A particle on a graph of six sites and nine bonds with one lead

A particle hops with amplitude −1 along the bonds 1–2, 1–3, 2–3, 2–4, 2–5, 2–6, 3–4, 3–5, 3–6, and along semi-infinite chains: one at site 3. The graph's sites have energies ε, and the chains' sites 0. Is the bottom of the spectrum, E₀, a bound state below the band edge −2?
  (a) ε = (0, 0, 0, 1, 2, 1)
  (b) ε = (0, 1, 1, 2, 2, 1)
  (c) ε = (2, 2, 1, 1, 2, 1)
  (d) ε = (0, 1, 0, 1, 1, 0)

Bounds are rounded outwards (lower ones down, upper ones up). Percentages come from the rounded numbers as printed.

(a) No hopping is positive, so for any positive ψ, H minus the ratios Hψ/ψ is a sum of squares. The least ratio is therefore a lower bound, even if ψ is not normalizable. Let ψ change by a factor x with each step out along a chain, where the ratio is then −x − 1/x. With x = 4/11 and ψ = (15, 22, 24, 11, 9, 11), Hψ on the graph is
  −22 − 24 = −46, −15 − 24 − 11 − 9 − 11 = −70, −15 − 22 − 11 − 9 − 11 − 96/11 = −844/11, 11 − 22 − 24 = −35, 18 − 22 − 24 = −28, 11 − 22 − 24 = −35
The least ratio is −211/66 there and −137/44 outside, so E₀ ≥ −211/66 ≥ −3.1970.

For an upper bound, take x = 1/3 and ψ = (5, 8, 9, 4, 3, 4). A chain at site i has the amplitudes ψᵢx, ψᵢx², …, which add ψᵢ²x²/(1 − x²) to the squared norm and −2ψᵢ²x/(1 − x²) to the energy. Over the chains Σψᵢ² = 81, so ⟨H⟩ = [−2(40 + 45 + 72 + 32 + 24 + 32 + 36 + 27 + 36) + 16 + 18 + 16 − 81·(3/4)]/[211 + 81·(1/8)] = −5590/1769 ≤ −3.1599. As that is below −2, the particle binds.

Hence −3.1970 ≤ E₀ ≤ −3.1599, a gap of 3.2% of the trial state's binding energy (3.1599 − 2 = 1.1599). Numerically (uncertified) E₀ ≈ −3.1653, so the lower bound has 85% of the slack.

(b) With x = 1/2 and ψ = (21, 25, 28, 12, 12, 15), Hψ is
  −25 − 28 = −53, 25 − 21 − 28 − 12 − 12 − 15 = −63, 28 − 21 − 25 − 12 − 12 − 15 − 14 = −71, 24 − 25 − 28 = −29, 24 − 25 − 28 = −29, 15 − 25 − 28 = −38
The least ratio is −71/28 there and −5/2 outside, so E₀ ≥ −71/28 ≥ −2.5358.

For an upper bound, take x = 1/2 and ψ = (7, 8, 9, 4, 4, 5). Over the chains Σψᵢ² = 81, so ⟨H⟩ = [−2(56 + 63 + 72 + 32 + 32 + 40 + 36 + 36 + 45) + 64 + 81 + 32 + 32 + 25 − 81·(4/3)]/[251 + 81·(1/3)] = −349/139 ≤ −2.5107. As that is below −2, the particle binds.

Hence −2.5358 ≤ E₀ ≤ −2.5107, a gap of 4.9% of the trial state's binding energy (2.5107 − 2 = 0.5107). Numerically E₀ ≈ −2.5134, so the lower bound has 89% of the slack.

(c) With x = 5/8 and ψ = (7, 12, 17, 9, 7, 9), Hψ is
  14 − 12 − 17 = −15, 24 − 7 − 17 − 9 − 7 − 9 = −25, 17 − 7 − 12 − 9 − 7 − 9 − 85/8 = −301/8, 9 − 12 − 17 = −20, 14 − 12 − 17 = −15, 9 − 12 − 17 = −20
The least ratio is −20/9 there and −89/40 outside, so E₀ ≥ −2.225.

For an upper bound, take x = 2/3 and ψ = (3, 5, 7, 4, 3, 4). Over the chains Σψᵢ² = 49, so ⟨H⟩ = [−2(15 + 21 + 35 + 20 + 15 + 20 + 28 + 21 + 28) + 18 + 50 + 49 + 16 + 18 + 16 − 49·(12/5)]/[124 + 49·(4/5)] = −1783/816 ≤ −2.1850. As that is below −2, the particle binds.

Hence −2.225 ≤ E₀ ≤ −2.1850, a gap of 22% of the trial state's binding energy (2.185 − 2 = 0.185). Numerically E₀ ≈ −2.1894, so the lower bound has 89% of the slack.

(d) With x = 3/8 and ψ = (15, 19, 26, 11, 11, 15), Hψ is
  −19 − 26 = −45, 19 − 15 − 26 − 11 − 11 − 15 = −59, −15 − 19 − 11 − 11 − 15 − 39/4 = −323/4, 11 − 19 − 26 = −34, 11 − 19 − 26 = −34, −19 − 26 = −45
The least ratio is −323/104 there and −73/24 outside, so E₀ ≥ −323/104 ≥ −3.1058.

For an upper bound, take x = 1/3 and ψ = (4, 5, 7, 3, 3, 4). Over the chains Σψᵢ² = 49, so ⟨H⟩ = [−2(20 + 28 + 35 + 15 + 15 + 20 + 21 + 21 + 28) + 25 + 9 + 9 − 49·(3/4)]/[124 + 49·(1/8)] = −1066/347 ≤ −3.0720. As that is below −2, the particle binds.

Hence −3.1058 ≤ E₀ ≤ −3.0720, a gap of 3.2% of the trial state's binding energy (3.072 − 2 = 1.072). Numerically E₀ ≈ −3.0745, so the lower bound has 93% of the slack.